Bounds on ground-state correlations in the spinless t–V model on the chain at n = 2/5

Spinless fermions move on an infinite one-dimensional lattice. The bonds are j–(j+1). Each site has two bonds.

  H = Σ_bonds [−t T_ij + V n_i n_j],

with T_ij = c†_i c_j + h.c. and n_i = c†_i c_i. Here t = 1 and V = 1. There are n = 2/5 fermions per site, and e is the ground-state energy per site. What can be proved about ⟨n_0 n_1⟩ and ⟨T_01⟩ and about other local means, in any ground state averaged over the translations and point symmetries of H?

Bounds and proved ranges are rounded outwards (lower ends down, upper ends up), and a tiny safety margin can shift even round values. Percentages and ratios come from the printed numbers.

The state's expectation values (moments) have the given density, and obey four more kinds of constraint. Minimizing and maximizing a mean over all symmetric moments that do so is a semidefinite program, whose dual certifies the range.

Positivity: ⟨O†O⟩ ≥ 0 for every O on one bond, and for all linear combinations of the following. Operators are taken from windows: those of radius 0 to 15, counted in bonds, around the sites 0 1 2 3 4 5 6 7 hold 8, 10, 12, 14, …, 36 and 38 sites. The largest supplies c_i. That of radius 6 supplies n_i; c†_i c_j; c_i c_j; ñ_i c_j; c†_i c_j c_k. Here a pair i, j is a bond; a triple i, j, k is any three connected sites; ñ_i = n_i − ½. Adjoints are included. Positivity is also imposed for all O on the sites 0 1 2 3 4 5. These involve 634 moments and give e ≥ −0.55088.

Energy: a ground state lies below every trial state. Uncorrelated sites, filled at random, have energy 0.16. A Hartree–Fock state with about equal densities on all sites gives e ≤ −0.53710. Matrix-product states of bond dimension 16 and 40 give e ≤ −0.54650 and −0.54659. So the moments' energy is held below −0.54659.

Stationarity: ⟨[H, O]⟩ = 0 for every number-conserving O. A search among O of low degree gave three independent equations with no new moments, raising the bound to −0.55065.

Stability: the state is a ground state of H − μN for some chemical potential μ, so ⟨O†[H − μN, O]⟩ ≥ 0. This is imposed for linear combinations of one-site operators from the window of radius 6. Since μ is unknown, they have to conserve N. For Hermitian O it is the sum rule ⟨[O, [H, O]]⟩ ≥ 0:
  O = n_0 gives 2⟨T_01⟩ ≥ 0.

The table has the proved ranges as constraints are added, and then as some are weakened again.
constraints | ⟨n_0 n_1⟩ | ⟨T_01⟩ | seconds
single bonds and energy | 0.0000 to 0.0845 | 0.5465 to 0.8001 | <0.1
positivity and energy | 0.0350 to 0.0581 | 0.5816 to 0.6047 | 10
+ stationarity | 0.0446 to 0.0532 | 0.5912 to 0.5998 | 9
+ stability | 0.0446 to 0.0532 | 0.5912 to 0.5998 | 10
all four, with the mean-field ceiling −0.53710 | 0.0421 to 0.0600 | 0.5792 to 0.5998 | 11
no energy ceiling | 0.0162 to 0.4001 | −0.0001 to 0.5998 | 7
no energy ceiling and no stability | 0.0162 to 0.4001 | −0.5970 to 0.5998 | 7
For ⟨n_0 n_1⟩, stationarity narrows the range by 63%. With no ceiling it is 45 times as wide. For ⟨T_01⟩, stationarity narrows the range by 63%. With no ceiling it is 70 times as wide, and there stability cuts 50% of the range.

With all constraints, the proved ranges are these, beside uncertified values.
mean | bonds apart | proved range | best trial state | mean field
⟨T_01⟩ | 1 | 0.5912 to 0.5998 | 0.5968 | 0.6055
⟨T_02⟩ | 2 | 0.171 to 0.189 | 0.181 | 0.187
⟨T_03⟩ | 3 | −0.129 to −0.105 | −0.117 | −0.125
⟨T_04⟩ | 4 | −0.156 to −0.121 | −0.142 | −0.151
⟨n_0 n_1⟩ | 1 | 0.0446 to 0.0532 | 0.0502 | 0.0684
⟨n_0 n_2⟩ | 2 | 0.160 to 0.173 | 0.167 | 0.151
⟨n_0 n_3⟩ | 3 | 0.148 to 0.167 | 0.157 | 0.156
⟨n_0 n_4⟩ | 4 | 0.127 to 0.163 | 0.151 | 0.154

The ranges exclude the mean-field value of ⟨T_01⟩, ⟨n_0 n_1⟩ and ⟨n_0 n_2⟩. The energy itself is known to 0.57% of the 0.70659 gained over the uncorrelated sites: −0.55065 ≤ e ≤ −0.54659.